Exactly solvable pieces for the SU(4) Heisenberg model on a 3/8-depleted face-centred cubic lattice, J = (1, 1, 1/4)

SU(4) spins, each with four colours, sit on an infinite face-centred cubic lattice with 3/8 of its sites removed. Its 3D cell has five sites (A, B1, B2, C1, C2), and B1(0,0,1) is B1 shifted by (0,0,1) cells. Each cell's 16 bonds form three symmetry classes:
class 1, J₁ = 1: A–B1, A–B1(0,0,1), A–B2, A–B2(0,1,0) (making sheets)
class 2, J₂ = 1: B1–C1(0,0,−1), B1–C1(1,0,−1), B1–C2, B1–C2(1,0,0), B2–C1, B2–C1(1,0,0), B2–C2(0,−1,0), B2–C2(1,−1,0) (making sheets)
class 3, J₃ = 1/4: A–C1, A–C1(1,0,0), A–C2, A–C2(1,0,0) (making one-dimensional strands)
H = Σ J Pᵢⱼ counts each bond once, and Pᵢⱼ swaps two sites' colours. Bound the ground-state energy per site, e.

Decimal bounds are rounded outwards (lower ones down, upper ones up). Gaps and percentages come from the printed numbers.

Let pₖ be the mean of ⟨P⟩ over class k. The classes have 4/5, 8/5 and 4/5 bonds per site, so e = (4/5)p₁ + (8/5)p₂ + (1/5)p₃. An operator inequality on a small piece, averaged over its symmetry copies, constrains p₁, p₂ and p₃ in any state. Minimizing e under such constraints gives a lower bound. A piece's sites are numbered as listed. The sum C of all swaps within a set equals Σ (column − row) over the boxes of its Young diagram, which has at most four rows, and subsets' diagrams combine by the Littlewood–Richardson rule. Diagrams are given by row lengths, in the order of the C terms.

Single bonds allow −1 ≤ p₁, p₂, p₃ ≤ 1, so e ≥ −13/5, with the optimum p = (−1, −1, −1).

Stars.
(a) On the six-arm star {B1, A, C2, A(0,0,−1), C1(0,0,−1), C2(1,0,0), C1(1,0,−1)}, P₁₂+P₁₃+P₁₄+P₁₅+P₁₆+P₁₇ = C(1…7) − C(2…7) has minimum −3, at [2³,1] [2³] (C = −6, −3), [3,2,1,1] [3,2,1] (C = −3, 0) and [4,1³] [4,1,1] (C = 0, 3), and next −2. Its bonds 1–2, 1–4 (class 1) and 1–3, 1–5, 1–6, 1–7 (class 2) give 2p₁ + 4p₂ ≥ −3, which the last optimum's −6 violates.
(b) The six-arm star {C1, A, B2, A(−1,0,0), B1(0,0,1), B2(−1,0,0), B1(−1,0,1)} has the levels of (a). Its bonds 1–3, 1–5, 1–6, 1–7 (class 2) and 1–2, 1–4 (class 3) give 4p₂ + 2p₃ ≥ −3, which the last optimum's −6 violates.
(c) On the eight-arm star {A, B1, B2, C1, C2, B1(0,0,1), B2(0,1,0), C1(1,0,0), C2(1,0,0)}, P₁₂+P₁₃+P₁₄+P₁₅+P₁₆+P₁₇+P₁₈+P₁₉ = C(1…9) − C(2…9) has minimum −3, at [3,3,2,1] [3,3,2] (C = −3, 0), [4,2,2,1] [4,2,2] (C = −1, 2), [4,3,1,1] [4,3,1] (C = 1, 4) and others, and next −2. Its bonds 1–2, 1–3, 1–6, 1–7 (class 1) and 1–4, 1–5, 1–8, 1–9 (class 3) give 4p₁ + 4p₃ ≥ −3, which the last optimum's −8 violates.
By (a), (b) and (c), e = (7/20)(2p₁ + 4p₂) + (1/20)(4p₂ + 2p₃) + (1/40)(4p₁ + 4p₃) ≥ −21/20 − 3/20 − 3/40 = −51/40, now at p = (−3/8, −9/16, −3/8).

Simplices gain nothing, as p = (−3/8, −9/16, −3/8) still satisfies the one inequality kept for these pieces: p₁ + p₂ + p₃ ≥ −3, from equal weights on the triangle {A, B2, C1}.

Complete multipartite pieces.
(d) On the complete bipartite graph of 2 + 3 sites {B1, B2(0,1,0), A, C2, C2(1,0,0)}, P₁₃+P₁₄+P₁₅+P₂₃+P₂₄+P₂₅ = C(1…5) − C(3…5) − C(1,2) has minimum −4, at [2,1³] [2,1] [1,1] (C = −5, 0, −1), and next −3, for example at [2,1³] [1³] [2] (C = −5, −3, 1). Its bonds 1–3, 2–3 (class 1) and 1–4, 1–5, 2–4, 2–5 (class 2) give 2p₁ + 4p₂ ≥ −4, which the last optimum's −3 satisfies.
They gain nothing, as p = (−3/8, −9/16, −3/8) still satisfies all 7 inequalities kept for these pieces. The others aren't listed here.

Pieces with weighted inner bonds.
(e) On the 9-site piece {A, B1, B2(0,1,0), C2, C2(1,0,0), B2, B1(0,0,1), C1, C1(1,0,0)}, 2(P₁₂+P₁₃+P₁₄+P₁₅+P₁₆+P₁₇+P₁₈+P₁₉) + P₂₄+P₂₅+P₃₄+P₃₅+P₆₈+P₆₉+P₇₈+P₇₉ = 2C(1…9) − 2C(2…9) + C(6…9) − C(8,9) − C(6,7) + C(2…5) − C(4,5) − C(2,3) has minimum −10, at [3,2³] [3,2,2,1] [2,1,1] [2] [1,1] [1⁴] [1,1] [1,1] (C = −6, −4, −2, 1, −1, −6, −1, −1), [3,3,2,1] [3,3,2] [2,1,1] [2] [1,1] [2,1,1] [2] [1,1] (C = −3, 0, −2, 1, −1, −2, 1, −1), [4,2,2,1] [4,2,2] [2,1,1] [2] [1,1] [2,1,1] [2] [1,1] (C = −1, 2, −2, 1, −1, −2, 1, −1) and others, and next −8. Its four class-1, eight class-2 and four class-3 bonds, counted with their weights, give 8p₁ + 8p₂ + 8p₃ ≥ −10, which the last optimum's −21/2 violates.
By (a), (b) and (e), e = (1/3)(2p₁ + 4p₂) + (1/30)(4p₂ + 2p₃) + (1/60)(8p₁ + 8p₂ + 8p₃) ≥ −1 − 1/10 − 1/6 = −19/15, now at p = (−1/3, −7/12, −1/3).

Trial states give upper bounds.
A group of n sites, antisymmetrized in n colours, has P = −1 inside. Between groups of n and m sites with s colours in common, ⟨P⟩ = s/(nm).
Colour {A, B2, C1} with 1,2,3, {B1, C1(0,0,−1), C2(1,0,0)} with 1,2,4, {C2, A(−1,0,0), B1(−1,0,0)} with 2,3,4, {B2(0,0,1), C1(0,0,1), B1(0,0,2)} with 1,3,4 and {C2(0,0,1), A(−1,0,1), B2(−1,1,1)} with 1,2,3, and repeat by (2,0,−1), (1,0,1) and (0,1,0). Then p₁ = (3 × (−1) + 7 × 2/9 + 2 × 1/3)/12 = −7/108, p₂ = (7 × (−1) + 17 × 2/9)/24 = −29/216 and p₃ = (3 × (−1) + 9 × 2/9)/12 = −1/12, so e ≤ −17/60 < −0.2833.
Colour {A, B2, B1(0,0,1), C1(1,0,0)} with 1,2,3,4, {B1, C2, B2(0,1,0), C2(1,0,0)} with 1,2,3,4, {C1, A(−1,0,0), C1(−1,0,0), B1(−1,0,1)} with 1,2,3,4 and {B2(0,0,1), A(0,−1,1), C2(1,−1,1)} with 1,2,3, and repeat by (1,1,−1), (1,0,1) and (1,−1,0). Then p₁ = (4 × (−1) + 8 × 1/4)/12 = −1/6, p₂ = (9 × (−1) + 15 × 1/4)/24 = −7/32 and p₃ = (4 × (−1) + 8 × 1/4)/12 = −1/6, so e ≤ −31/60 < −0.5166.
Random colours have e = 13/20, and the second state gains 7/6 on that.

Each row keeps the pieces above it, except in the last column. Gaps run from the exact fractions above to the −31/60 of the second state, relative to that gain.
pieces added | inequalities kept for these pieces (the strongest for each left side) | e ≥ | gap | e ≥ from these and single bonds
single bonds | 6 | −2.6000 | 179% | −2.6000
stars | 16 | −1.2750 | 65% | −1.2750
simplices | 1 | −1.2750 | 65% | −2.6000
complete multipartite pieces | 7 | −1.2750 | 65% | −1.7000
pieces with weighted inner bonds | 58 | −1.2667 | 64% | −1.7000
The last column also rests on:
  2p₁ + 4p₂ + 2p₃ ≥ −5, from equal weights on the square pyramid {A, B1, B2(0,1,0), C2, C2(1,0,0)}
  2p₁ + 2p₂ − p₃ ≥ −3, from weights 2 (1–2, 1–3) and −1 (2–3) on the triangle {B1, A, C2}
  2p₁ + 8p₂ + 2p₃ ≥ −7, from weights 2 (2–4, 2–5, 3–4, 3–5) and 1 (1–2, 1–3, 1–4, 1–5) on the square pyramid {A, B1, B2(0,1,0), C2, C2(1,0,0)}
  for complete multipartite pieces, e = (3/10)(2p₁ + 4p₂) + (1/10)(2p₁ + 4p₂ + 2p₃) ≥ −6/5 − 1/2 = −17/10
  for pieces with weighted inner bonds, e = (1/5)(2p₁ + 2p₂ − p₃) + (2/15)(2p₁ + 8p₂ + 2p₃) + (1/60)(8p₁ + 8p₂ + 8p₃) ≥ −3/5 − 14/15 − 1/6 = −17/10
Of the inequalities kept in all rows together, 73 aren't printed above, as no bound in the table needs them.

So −1.2667 ≤ e ≤ −0.5166. The second state leaves slack 43/24 in (a), 43/24 in (b) and 67/12 in (e). Multiplied by 1/3, 1/30 and 1/60, that is 80%, 8% and 12% of the gap of 3/4. With e ≤ −31/60, single bonds and the lettered inequalities force p₂ ≤ 0.146; p₃ ≥ −0.917.

With unweighted pieces alone, the bound depends on the number of colours as follows:
colours | inequalities that decide | e ≥
2 | 2p₁ + 4p₂ ≥ −1 (six-arm star); 2p₁ + 4p₂ + 2p₃ ≥ 0 (square pyramid) | −3/10
3 | 2p₁ + 4p₂ ≥ −2 (six-arm star); 4p₂ + 2p₃ ≥ −2 (six-arm star); 4p₁ + 4p₃ ≥ −2 (eight-arm star) | −17/20
4 | 2p₁ + 4p₂ ≥ −3 (six-arm star); 4p₂ + 2p₃ ≥ −3 (six-arm star); 4p₁ + 4p₃ ≥ −3 (eight-arm star) | −51/40
5 | 2p₁ + 4p₂ ≥ −4 (six-arm star); 4p₂ + 2p₃ ≥ −4 (six-arm star); 4p₁ + 4p₃ ≥ −4 (eight-arm star) | −17/10
6 | 2p₁ + 4p₂ ≥ −5 (six-arm star); 4p₂ + 2p₃ ≥ −5 (six-arm star); 4p₁ + 4p₃ ≥ −5 (eight-arm star) | −17/8
8 | p₁ ≥ −1 (bond); p₂ ≥ −1 (bond); 4p₁ + 4p₃ ≥ −7 (eight-arm star) | −51/20